# Turning a rounded numerical certificate into a proof: 3 electrons in 3 orbitals of the ketenyl radical

The ketenyl radical (C₂HO, SMILES [CH]=C=O, with its heavy atoms numbered from the left). It lies along z. Bond lengths in Å: C1–C2 1.25; C2–O 1.18. We keep 3 electrons in 3 localized ROHF/6-31G orbitals of the doublet, and freeze the other 18. Filled in the mean field: 1 = πx(C1–C2). Half filled: 2 = py(C1) − py(O). Empty: 3 = πx*(C1–C2–O).

H = Σ h_pq E_pq + ½ Σ (pq|rs) (E_pq E_rs − δ_qr E_ps), where E_pq = a†_p↑ a_q↑ + a†_p↓ a_q↓. It is defined by these rounded integrals, in units of 5 millihartree, with h_pq = h_qp and (pq|rs) = (qp|rs) = (rs|pq). Any others are zero.
h11 = −269, h22 = −248, h33 = −180, h13 = −13
(11|11) = 97, (11|22) = 83, (11|33) = 91, (22|22) = 89, (22|33) = 80, (33|33) = 101
(12|12) = 3, (13|13) = 25, (23|23) = 2
(11|13) = 6, (22|13) = 8, (33|13) = −9
(12|23) = 1

Proved bounds are rounded outwards, and the gaps between them come from the printed numbers. Means, estimates and other approximate numbers below are rounded one at a time, so a list of them can miss its exact total in the last digit, and one that shows as zero may just be small.

Let E be the lowest energy of 3 electrons with total spin 1/2. A numerical solver can find a sum of squares that nearly equals H − L, but its output is inexact, so it proves nothing as it stands. The aim is to repair it while giving up as little of L as possible. We keep very few digits here, so that the cost of each step shows.

## A trial state

H is small enough to diagonalize numerically, so we use the ground state and its energy to choose a short trial state, allowing up to nine configurations and 30 determinants in all. For an upper bound, mix these configurations, where |2↑0⟩ means a†_1↑ a†_1↓ a†_2↑ acting on the vacuum, and so on:
φ1 = |2↑0⟩
φ2 = |0↑2⟩
φ3 = 2|↑↑↓⟩ − |↑↓↑⟩ − |↓↑↑⟩
The determinant |2↑0⟩ has the energy −2·269 − 248 + 97 + 2·83 − 3 = −526. By the Slater–Condon rules, the lower triangle of ⟨φi|H + 526|φj⟩ is
φ1: 0
φ2: 25, 177
φ3: −3, 45, 561
Take ψ = 50 φ1 − 7 φ2 + φ3. Then ⟨ψ|H + 526|ψ⟩ = −9196 and ⟨ψ|ψ⟩ = 2555, so E ≤ −526 − 9196/2555 ≤ −529.59.

## The solver's answer

Let e_pqrs = E_pq E_rs − δ_qr E_ps, n_p = E_pp and T_pq = E_pq + E_qp, with numbers in place of subscripts, as in e1123, let N count the electrons, and let S² be the square of their total spin. P_pp = a_p↓ a_p↑ and P_pq = a_q↓ a_p↑ + a_p↓ a_q↑ remove singlet pairs. R_pq = (√2 a_q↑ a_p↑, a_q↓ a_p↑ + a_q↑ a_p↓, √2 a_q↓ a_p↓) removes a triplet pair. Products of vectors are summed over their components. We give the solver a small penalty, refined over three runs, that favours using fewer operators. Here we let the solver use only the P and R and their adjoints. The solver says that H − L ≈ Σ G_XY X†Y + Z, with L = −530.31, where
Z = (N − 3)(−135 + 20.5 n1 + 53.5 n2 + 18.5 n3 + 7 T13) + 12.1(S² − 0.75)
vanishes on the states in question. G should be positive semidefinite, which would make the first part a sum of squares. It has these blocks, shown by their lower triangles.

Block 1:
P11: 2.2
P22: 0.3, 0.1
P33: 12.7, 1.5, 80.1
P13: 0, 1, −15.8, 47.6

Block 2:
P12: 0
P23: 0.8, 14.1

Block 3:
R13: 5.5

Block 4:
P11†: 72.1
P22†: 2.7, 0.1
P33†: 12.3, 0.5, 2.1
P13†: −1, 0, −0.2, 0

Block 5:
P12†: 15
P23†: 0.2, 0

Block 6:
R13†: 5

## What is wrong with it

First, the identity isn't exact. To find the error ε = H − L − Z − Σ G X†Y, put everything in normal order, using
P_pr†P_qs = e_pqrs + e_psrq, halved for each P with two equal indices
R_pr†R_qs = e_pqrs − e_psrq
The adjoints of P and R give the same two-electron terms, along with one-electron terms and constants from their commutators. An operator and its adjoint have the same mean in a real state, so we count them together. For example, here are a few coefficients in H, less those in Z and in each block that has them:
e1111: 48.5 − 11.425 − 1.1 − 36.05 = −0.075
e1133: 91 − 32.95 − 47.6 − 5.5 − 5 = −0.05
e1221: 3 + 12.1 − 15 = 0.1
e2222: 44.5 − 44.425 − 0.05 − 0.05 = −0.025
e3333: 50.5 − 9.425 − 40.05 − 1.05 = −0.025
Altogether,
ε = 0.085 + 0.025 E11 + 0.025 E22 + 0.025 E33 − 0.075 e1111 + 0.05 e1122 − 0.05 e1133 + 0.1 e1221 − 0.025 e2222 − 0.05 e2233 − 0.025 e3333

Second, an optimal G has eigenvalues at zero, and rounding pushes some of them below it. The blocks' lowest eigenvalues, rounded down and checked exactly, are 0.027, −0.046, 5.5, −0.076, −0.003 and 5.

## The crudest repair

The mean of each E is at most 2 in size, and that of each e at most 4. Adding up the sizes of the coefficients gives ε ≥ 0.085 − 2·0.075 − 4·0.375 = −1.565. A block whose lowest eigenvalue is −η is at least −η Σ X†X, and each X†X is at most its largest eigenvalue:
block 2: Σ X†X ≤ 2 + 2 = 4
block 4: Σ X†X ≤ 1 + 1 + 1 + 2 = 5
block 5: Σ X†X ≤ 2 + 2 = 4
So E ≥ −530.31 − 1.565 − 4·0.046 − 5·0.076 − 4·0.003 = −532.451.

## Using the number of pairs

That allows every term of ε to be as bad as the limits of 2 and 4 permit, all at once, although its mean in ψ is only about 0.01. A better way is to treat ε like a Hamiltonian. For a fixed number of particles it is a constant plus a sum over pairs, with its one-particle part shared among each particle's partners. So it is at least that constant, plus the number of singlet pairs times the lowest singlet eigenvalue of that two-particle matrix, and the same for triplets. Here the electrons form 1.5 singlet and 1.5 triplet pairs, and the 3 holes 1.5 and 1.5. With the eigenvalues rounded down,
by electrons, ε ≥ 0.085 − 1.5·0.125 − 1.5·0.025 = −0.14
by holes, ε ≥ −0.415 + 1.5·0.075 + 1.5·0.125 = −0.115

The same method applies to the sum of the terms −η Σ X†X, whose mean in ψ is about −0.13. By electrons, it is at least −0.392 + 1.5·0.003 + 1.5·0.118 = −0.2105. By holes, it is at least −0.184 − 1.5·0.106 + 1.5·0.046 = −0.274. So E ≥ −530.31 − 0.115 − 0.2105 = −530.6355.

## Letting the pair blocks absorb the errors

An error only matters in the directions where G is nearly zero. Elsewhere G can absorb it for nothing. The blocks of P and R are themselves a two-particle matrix for electrons, and those of their adjoints are one for holes. So add ε, and the terms −η Σ X†X of all the other blocks, to one of these before taking its lowest eigenvalues.
With blocks 1, 2 and 3, by electrons, the sum is at least −0.307 − 1.5·0.005 + 1.5·0.093 = −0.175.
With blocks 4, 5 and 6, by holes, the sum is at least −0.599 + 1.5·0.096 + 1.5·0.194 = −0.164.
So E ≥ −530.31 − 0.164 = −530.474.
We try the remaining repairs only by holes.

## Raising only the cheap diagonal entries

Adding η to every diagonal entry of a block costs η times the mean of Σ X†X. It may be cheaper to raise only the entries that its negative directions need, and among those to prefer an X†X with a small mean in ψ.
In block 2 the means are about 0.98 and 0.02. Adding 0.05 for P12 makes it positive.
With these in place of the terms in η, the sum by holes is at least −0.515 + 1.5·0.062 + 1.5·0.15 = −0.197. So E ≥ −530.31 − 0.197 = −530.507.

## Writing out the squares instead

Another way to make a block positive is to write it as explicit squares. Complete the square on its largest diagonal entry, round the coefficients, and repeat until only rounding errors are left. Squares are positive however they are rounded, and what is left of the block joins ε.
block 2: 14.1|P23 + 0.06 P12|²
With no terms in η, the sum by holes is then at least −0.51652 + 1.5·0.075 + 1.5·0.136 = −0.20002. So E ≥ −530.31 − 0.20002 = −530.51002.

## What each repair costs

| repair | loss from L, in millihartree |
| --- | --- |
| adding up the sizes | 10.7 |
| counting pairs | 1.63 |
| absorbing the errors | 0.820 |
| raising only the cheap entries | 0.985 |
| writing out the squares | 1.00 |

## Result

So, rounding outwards, −530.48 ≤ E ≤ −529.59 is proved for this Hamiltonian. The window is 0.89 wide (about 4.5 millihartree). Diagonalizing in floating point gives E ≈ −529.61, which isn't part of the proof.

# The same method for 3 electrons in 3 orbitals of the ketenyl radical with its C1–C2 bond stretched to 1.65 Å

The ketenyl radical (C₂HO, SMILES [CH]=C=O, with its heavy atoms numbered from the left), with its C1–C2 bond stretched from 1.25 to 1.65 Å. It lies along z. Bond lengths in Å: C2–O 1.18. We keep 3 electrons in 3 localized ROHF/6-31G orbitals of the doublet, and freeze the other 18. Filled in the mean field: 1 = πx(C1–C2). Half filled: 2 = py(C1). Empty: 3 = πx*(C1–C2–O).

H = Σ h_pq E_pq + ½ Σ (pq|rs) (E_pq E_rs − δ_qr E_ps), where E_pq = a†_p↑ a_q↑ + a†_p↓ a_q↓. It is defined by these rounded integrals, in units of 5 millihartree, with h_pq = h_qp and (pq|rs) = (qp|rs) = (rs|pq). Any others are zero.
h11 = −242, h22 = −244, h33 = −169, h13 = −26
(11|11) = 88, (11|22) = 84, (11|33) = 77, (22|22) = 99, (22|33) = 69, (33|33) = 95
(12|12) = 4, (13|13) = 22, (23|23) = 2
(11|13) = 11, (22|13) = 16, (33|13) = −12
(12|23) = 2

Let E be the lowest energy of 3 electrons with total spin 1/2.

## A trial state

H is small enough to diagonalize numerically, so we use the ground state and its energy to choose a short trial state, allowing up to nine configurations and 30 determinants in all. For an upper bound, mix these configurations, where |2↑0⟩ means a†_1↑ a†_1↓ a†_2↑ acting on the vacuum, and so on:
φ1 = |2↑0⟩
φ2 = |0↑2⟩
φ3 = 2|↑↑↓⟩ − |↑↓↑⟩ − |↓↑↑⟩
The determinant |2↑0⟩ has the energy −2·242 − 244 + 88 + 2·84 − 4 = −476. By the Slater–Condon rules, the lower triangle of ⟨φi|H + 476|φj⟩ is
φ1: 0
φ2: 22, 125
φ3: −3, 72, 354
Take ψ = 20 φ1 − 4 φ2 + φ3. Then ⟨ψ|H + 476|ψ⟩ = −1862 and ⟨ψ|ψ⟩ = 422, so E ≤ −476 − 1862/422 ≤ −480.41.

## The solver's answer

Here we let the solver use only the P and R and their adjoints. The solver says that H − L ≈ Σ G_XY X†Y + Z, with L = −481.1, where
Z = (N − 3)(−133.9 + 25.4 n1 + 52.5 n2 + 12.4 n3 + 14 T13) + 4.3(S² − 0.75)
vanishes on the states in question. G should be positive semidefinite, which would make the first part a sum of squares. It has these blocks, shown by their lower triangles.

Block 1:
P11: 2.7
P22: 0.6, 0.3
P33: 12.7, 1.2, 74.7
P13: −0.8, 2.2, −25.5, 33.8

Block 2:
P12: 0.3
P23: 1.3, 6.3

Block 3:
R13: 3.8

Block 4:
P11†: 41.1
P22†: 3.4, 0.3
P33†: 9.3, 0.8, 2.1
P13†: −2.2, −0.2, −0.5, 0.1

Block 5:
P12†: 8.1
P23†: 0.7, 0.1

Block 6:
R13†: 3.8

## What is wrong with it

First, the identity isn't exact.
For example, here are a few coefficients in H, less those in Z and in each block that has them:
e1133: 77 − 35.65 − 33.8 − 3.8 − 0.1 − 3.8 = −0.15
e1221: 4 + 4.3 − 0.3 − 8.1 = −0.1
e2222: 49.5 − 49.275 − 0.15 − 0.15 = −0.075
e2233: 69 − 62.75 − 6.3 − 0.1 = −0.15
e3333: 47.5 − 9.175 − 37.35 − 1.05 = −0.075
Altogether,
ε = −0.275 + 0.175 E11 + 0.175 E22 + 0.175 E33 − 0.075 e1111 − 0.15 e1122 − 0.15 e1133 − 0.1 e1221 − 0.075 e2222 − 0.15 e2233 − 0.1 e2332 − 0.075 e3333

Second, an optimal G has eigenvalues at zero, and rounding pushes some of them below it. The blocks' lowest eigenvalues, rounded down and checked exactly, are −0.007, 0.03, 3.8, −0.032, 0.039 and 3.8.

## The crudest repair

Adding up the sizes of the coefficients gives ε ≥ −0.275 − 2·0.525 − 4·0.875 = −4.825. A block whose lowest eigenvalue is −η is at least −η Σ X†X, and each X†X is at most its largest eigenvalue:
block 1: Σ X†X ≤ 1 + 1 + 1 + 2 = 5
block 4: Σ X†X ≤ 1 + 1 + 1 + 2 = 5
So E ≥ −481.1 − 4.825 − 5·0.007 − 5·0.032 = −486.12.

## Using the number of pairs

That allows every term of ε to be as bad as the limits of 2 and 4 permit, all at once, although its mean in ψ is only about −0.10. A better way is to treat ε like a Hamiltonian. Here the electrons form 1.5 singlet and 1.5 triplet pairs, and the 3 holes 1.5 and 1.5. With the eigenvalues rounded down,
by electrons, ε ≥ −0.275 − 1.5·0.075 + 1.5·0.025 = −0.35
by holes, ε ≥ −1.075 + 1.5·0.175 + 1.5·0.325 = −0.325

The same method applies to the sum of the terms −η Σ X†X, whose mean in ψ is about −0.04. By electrons, it is at least −0.16 − 1.5·0.014 + 1.5·0.048 = −0.109. By holes, it is at least −0.035 − 1.5·0.064 + 1.5·0.01 = −0.116. So E ≥ −481.1 − 0.325 − 0.109 = −481.534.

## Letting the pair blocks absorb the errors

The blocks of P and R are themselves a two-particle matrix for electrons, and those of their adjoints are one for holes. So add ε, and the terms −η Σ X†X of all the other blocks, to one of these before taking its lowest eigenvalues.
With blocks 1, 2 and 3, by electrons, the sum is at least −0.435 + 1.5·0.023 + 1.5·0.173 = −0.141.
With blocks 4, 5 and 6, by holes, the sum is at least −1.11 + 1.5·0.225 + 1.5·0.385 = −0.195.
So E ≥ −481.1 − 0.141 = −481.241.
We try the remaining repairs only by electrons.

## Raising only the cheap diagonal entries

In block 4 the means are about 0.04, 0.00, 0.95 and 0.02. Adding 0.09 for P22†, 0.02 for P33† and 0.03 for P13† makes it positive.
With these in place of the terms in η, the sum by electrons is at least −0.445 + 1.5·0.023 + 1.5·0.185 = −0.133. So E ≥ −481.1 − 0.133 = −481.233.

## Writing out the squares instead

block 4: 41.1|P11† + 0.08 P22† + 0.23 P33† − 0.05 P13†|²
With no terms in η, the sum by electrons is then at least −0.31773 − 1.5·0.066 + 1.5·0.038 = −0.35973. So E ≥ −481.1 − 0.35973 = −481.45973.

## What each repair costs

| repair | loss from L, in millihartree |
| --- | --- |
| adding up the sizes | 25.1 |
| counting pairs | 2.17 |
| absorbing the errors | 0.705 |
| raising only the cheap entries | 0.665 |
| writing out the squares | 1.80 |

## Result

So, rounding outwards, −481.24 ≤ E ≤ −480.41 is proved for this Hamiltonian. The window is 0.83 wide (about 4.2 millihartree). Diagonalizing in floating point gives E ≈ −480.46, which isn't part of the proof.

# The same method for 3 electrons in 3 orbitals of the ketenyl radical with its C1–C2 bond stretched to 2.25 Å

The ketenyl radical (C₂HO, SMILES [CH]=C=O, with its heavy atoms numbered from the left), with its C1–C2 bond stretched from 1.25 to 2.25 Å. It lies along z. Bond lengths in Å: C2–O 1.18. We keep 3 electrons in 3 localized ROHF/6-31G orbitals of the doublet, and freeze the other 18. Filled in the mean field: 1 = px(C1). Half filled: 2 = py(C1). Empty: 3 = πx*(C2–O).

H = Σ h_pq E_pq + ½ Σ (pq|rs) (E_pq E_rs − δ_qr E_ps), where E_pq = a†_p↑ a_q↑ + a†_p↓ a_q↓. It is defined by these rounded integrals, in units of 5 millihartree, with h_pq = h_qp and (pq|rs) = (qp|rs) = (rs|pq). Any others are zero.
h11 = −254, h22 = −260, h33 = −110, h13 = 25
(11|11) = 102, (11|22) = 95, (11|33) = 47, (22|22) = 110, (22|33) = 45, (33|33) = 108
(12|12) = 5, (13|13) = 6
(11|13) = −13, (22|13) = −12, (33|13) = 12
(12|23) = −1

Let E be the lowest energy of 3 electrons with total spin 1/2.

## A trial state

H is small enough to diagonalize numerically, so we use the ground state and its energy to choose a short trial state, allowing up to nine configurations and 30 determinants in all. For an upper bound, mix these configurations, where |2↑0⟩ means a†_1↑ a†_1↓ a†_2↑ acting on the vacuum, and so on:
φ1 = |2↑0⟩
φ2 = |0↑2⟩
The determinant |2↑0⟩ has the energy −2·254 − 260 + 102 + 2·95 − 5 = −481. By the Slater–Condon rules, the lower triangle of ⟨φi|H + 481|φj⟩ is
φ1: 0
φ2: 6, 199
Take ψ = 50 φ1 − 2 φ2. Then ⟨ψ|H + 481|ψ⟩ = −404 and ⟨ψ|ψ⟩ = 2504, so E ≤ −481 − 404/2504 ≤ −481.16.

## The solver's answer

Here we let the solver use only the P and R and their adjoints. The solver says that H − L ≈ Σ G_XY X†Y + Z, with L = −481.26, where
Z = (N − 3)(−126.4 + 39.7 n1 + 45 n2 − 5.3 n3 − 11 T13) + 10.6(S² − 0.75)
vanishes on the states in question. G should be positive semidefinite, which would make the first part a sum of squares. It has these blocks, shown by their lower triangles.

Block 1:
P11: 0.2
P22: 0, 0
P33: 4.6, −0.2, 134.6
P13: 0.5, −0.2, 23.1, 17.1

Block 2:
P12: 0
P23: −0.6, 10.6

Block 3:
P11†: 38.5
P22†: 5, 35.9
P33†: 1.4, 0.2, 0.1
P13†: −2.5, −0.8, −0.1, 0.2

Block 4:
P12†: 15.6
P23†: −0.4, 0

Block 5:
R13†: 0.7

## What is wrong with it

First, the identity isn't exact.
For example, here are a few coefficients in H, less those in Z and in each block that has them:
e1111: 51 − 31.75 − 0.1 − 19.25 = −0.1
e1133: 47 − 29.1 − 17.1 − 0.2 − 0.7 = −0.1
e3333: 54 + 13.25 − 67.3 − 0.05 = −0.1
Altogether,
ε = −0.29 + 0.25 E11 − 0.05 E22 + 0.25 E33 − 0.1 e1111 − 0.1 e1133 − 0.1 e3333

Second, an optimal G has eigenvalues at zero, and rounding pushes some of them below it. The blocks' lowest eigenvalues, rounded down and checked exactly, are −0.003, −0.034, 0.027, −0.011 and 0.7.

## The crudest repair

Adding up the sizes of the coefficients gives ε ≥ −0.29 − 2·0.55 − 4·0.3 = −2.59. A block whose lowest eigenvalue is −η is at least −η Σ X†X, and each X†X is at most its largest eigenvalue:
block 1: Σ X†X ≤ 1 + 1 + 1 + 2 = 5
block 2: Σ X†X ≤ 2 + 2 = 4
block 4: Σ X†X ≤ 2 + 2 = 4
So E ≥ −481.26 − 2.59 − 5·0.003 − 4·0.034 − 4·0.011 = −484.045.

## Using the number of pairs

That allows every term of ε to be as bad as the limits of 2 and 4 permit, all at once, although its mean in ψ is only about −0.04. A better way is to treat ε like a Hamiltonian. Here the electrons form 1.5 singlet and 1.5 triplet pairs, and the 3 holes 1.5 and 1.5. With the eigenvalues rounded down,
by electrons, ε ≥ −0.29 − 1.5·0.05 + 1.5·0.1 = −0.215
by holes, ε ≥ −0.19 − 1.5·0.05 + 1.5·0.05 = −0.19

The same method applies to the sum of the terms −η Σ X†X, whose mean in ψ is about −0.05. By electrons, it is at least −0.044 − 1.5·0.074 + 1.5·0.011 = −0.1385. By holes, it is at least −0.151 − 1.5·0.035 + 1.5·0.04 = −0.1435. So E ≥ −481.26 − 0.19 − 0.1385 = −481.5885.

## Letting the pair blocks absorb the errors

The blocks of P and R are themselves a two-particle matrix for electrons, and those of their adjoints are one for holes. So add ε, and the terms −η Σ X†X of all the other blocks, to one of these before taking its lowest eigenvalues.
With blocks 1 and 2, by electrons, the sum is at least −0.334 − 1.5·0.031 + 1.5·0.116 = −0.2065.
With blocks 3, 4 and 5, by holes, the sum is at least −0.341 + 1.5·0.034 + 1.5·0.155 = −0.0575.
So E ≥ −481.26 − 0.0575 = −481.3175.
We try the remaining repairs only by holes.

## Raising only the cheap diagonal entries

In block 1 the means are about 1.00, 0.00, 0.00 and 0.00. Adding 0.01 for P22 makes it positive.
In block 2 the means are about 1.00 and 0.00. Adding 0.04 for P12 makes it positive.
With these in place of the terms in η, the sum by holes is at least −0.28 − 1.5·0.003 + 1.5·0.125 = −0.097. So E ≥ −481.26 − 0.097 = −481.357.

## Writing out the squares instead

block 1: 135|P33 + 0.03 P11 + 0.17 P13|² + 13.2|P13 − 0.01 P11 − 0.02 P22|²
block 2: 10.6|P23 − 0.06 P12|²
With no terms in η, the sum by holes is then at least −0.59742 − 1.5·0.118 + 1.5·0.085 = −0.64692. So E ≥ −481.26 − 0.64692 = −481.90692.

## What each repair costs

| repair | loss from L, in millihartree |
| --- | --- |
| adding up the sizes | 13.9 |
| counting pairs | 1.64 |
| absorbing the errors | 0.287 |
| raising only the cheap entries | 0.485 |
| writing out the squares | 3.23 |

## Result

So, rounding outwards, −481.32 ≤ E ≤ −481.16 is proved for this Hamiltonian. The window is 0.16 wide (about 0.80 millihartree). Diagonalizing in floating point gives E ≈ −481.23, which isn't part of the proof.